Frustrating spins 1 and 3/2 on a three-bladed propeller of triangles

Sites 1, 2, 5, 6 have spin s = 3/2; sites 3, 4, 7 have spin s = 1. H = Σ J Sᵢ·Sⱼ over 9 bonds:
J = 3 on 1–2, 1–5, 1–6, 6–7
J = 2 on 1–3, 1–4
J = x on 1–7, 2–3, 4–5
As x rises from 0, bound the first point x* at which the ground state's total spin changes.

Bounds are rounded outwards (lower ones down, upper ones up), and the intercepts and slopes of the states' lines are rounded up. Percentages come from the printed bounds.

Write H = A + xB. For x ≤ 0, Lieb–Mattis applies to the sublattices {1,7} and {2…6}, of spins 3/2 + 1 = 5/2 and 3×3/2 + 2×1 = 13/2, so S = 4. Let E be the lowest energy with S = 4, and F that of the other 9 sectors. Certified diagonalization (<0.1 s) gives, at x = 0:
S | multiplets | energy ≥ | slope ⟨B⟩ ≤
0 | 63 | −25.234 | −2.539
1 | 168 | −28.194 | −0.601
2 | 220 | −31.159 | 1.355
3 | 213 | −33.876 | 2.838
4 | 165 | −36.670 | 4.326
5 | 104 | −32.726 | 3.249
6 | 53 | −26.276 | 2.074
7 | 21 | −10.208 | 3.057
The 2 sectors left out have energy ≥ 8.811.

Split B into solvable pieces:
  S₁·S₇ ≥ −1×(3/2 + 1) = −2.5
  S₂·S₃ ≥ −1×(3/2 + 1) = −2.5; likewise S₄·S₅
So B ≥ −2.5 − 2×2.5 = −7.5. By Weyl, F ≥ −33.876 − 7.5x while E's state at x = 0 gives E ≤ −36.669 + 4.326x, so x* ≥ 2.793/11.826 ≥ 0.236.

E and F are concave, so they lie above their chords and below their states' lines ⟨A⟩ + x⟨B⟩. The spin holds while one of E's lines is under F's chords, and has changed once one of F's lines is under E's chords. A coarse scan first finds the spin changed at x = 2, so start there.
x = 2: E ≥ −28.54 with line −28.985 + 0.223x, and F ≥ −31.951 (S = 0) with line −24.536 − 3.707x.
  −36.669 + 4.326x minus F's chord is −2.793 at 0 and 3.934 at 2, so x* ≥ 2×2.793/6.727 ≥ 0.83.
  −24.536 − 3.707x minus E's chord is 12.134 at 0 and −3.41 at 2, so x* ≤ 2×12.134/15.544 ≤ 1.57.
x = 1: E ≥ −32.389 with line −36.614 + 4.227x, and F ≥ −31.615 (S = 3) with line −33.544 + 1.931x.
  [0, 1] is safe: at worst, at 1, −32.387 < −31.615.
  −36.614 + 4.227x minus F's chord is −0.772 at 1 and 3.791 at 2, so x* ≥ 1 + 1×0.772/4.563 ≥ 1.16.
  −33.544 + 1.931x minus E's chord is 0.776 at 1 and −1.142 at 2, so x* ≤ 1 + 1×0.776/1.918 ≤ 1.41.
x = 1.5: E ≥ −30.296 with line −36.504 + 4.14x, and F ≥ −31.163 (S = 2) with line −30.023 − 0.759x.
  −36.614 + 4.227x minus F's chord is −0.772 at 1 and 0.8895 at 1.5, so x* ≥ 1 + 0.5×0.772/1.6615 ≥ 1.232.
  −30.023 − 0.759x minus E's chord is 1.607 at 1 and −0.8655 at 1.5, so x* ≤ 1 + 0.5×1.607/2.4725 ≤ 1.325.
x = 1.3: E ≥ −31.128 with line −36.559 + 4.18x, and F ≥ −31.051 (S = 3) with line −33.431 + 1.832x.
  [1, 1.3] is safe: at worst, at 1.3, −31.125 < −31.051.
  −36.559 + 4.18x minus F's chord is −0.074 at 1.3 and 0.874 at 1.5, so x* ≥ 1.3 + 0.2×0.074/0.948 ≥ 1.3156.
  −30.023 − 0.759x minus E's chord is 0.1183 at 1.3 and −0.8655 at 1.5, so x* ≤ 1.3 + 0.2×0.1183/0.9838 ≤ 1.3241.
x = 1.33: E ≥ −31.0019 with line −36.5528 + 4.1737x, and F ≥ −31.0388 (S = 2) with line −30.1059 − 0.7013x.
  −36.5528 + 4.1737x minus F's chord is −0.07599 at 1.3 and 0.037021 at 1.33, so x* ≥ 1.3 + 0.03×0.07599/0.113011 ≥ 1.3201.
  −30.1059 − 0.7013x minus E's chord is 0.11041 at 1.3 and −0.036729 at 1.33, so x* ≤ 1.3 + 0.03×0.11041/0.147139 ≤ 1.3226.

So 1.3201 ≤ x* ≤ 1.3226. The width is 0.19% of the lower end, and Weyl's bound reached 18% of that end. To first order in x, S = 0 would cross at (−25.234 + 36.67)/(4.326 + 2.539) ≈ 1.67. Classical spins start to cant near 1.38. Further diagonalization finds a ground state with S = 2 at x = 1.33; S = 0 at x = 2 and 3; S = 1 at x = 4 and 6; S = 2 at x = 10 and 20.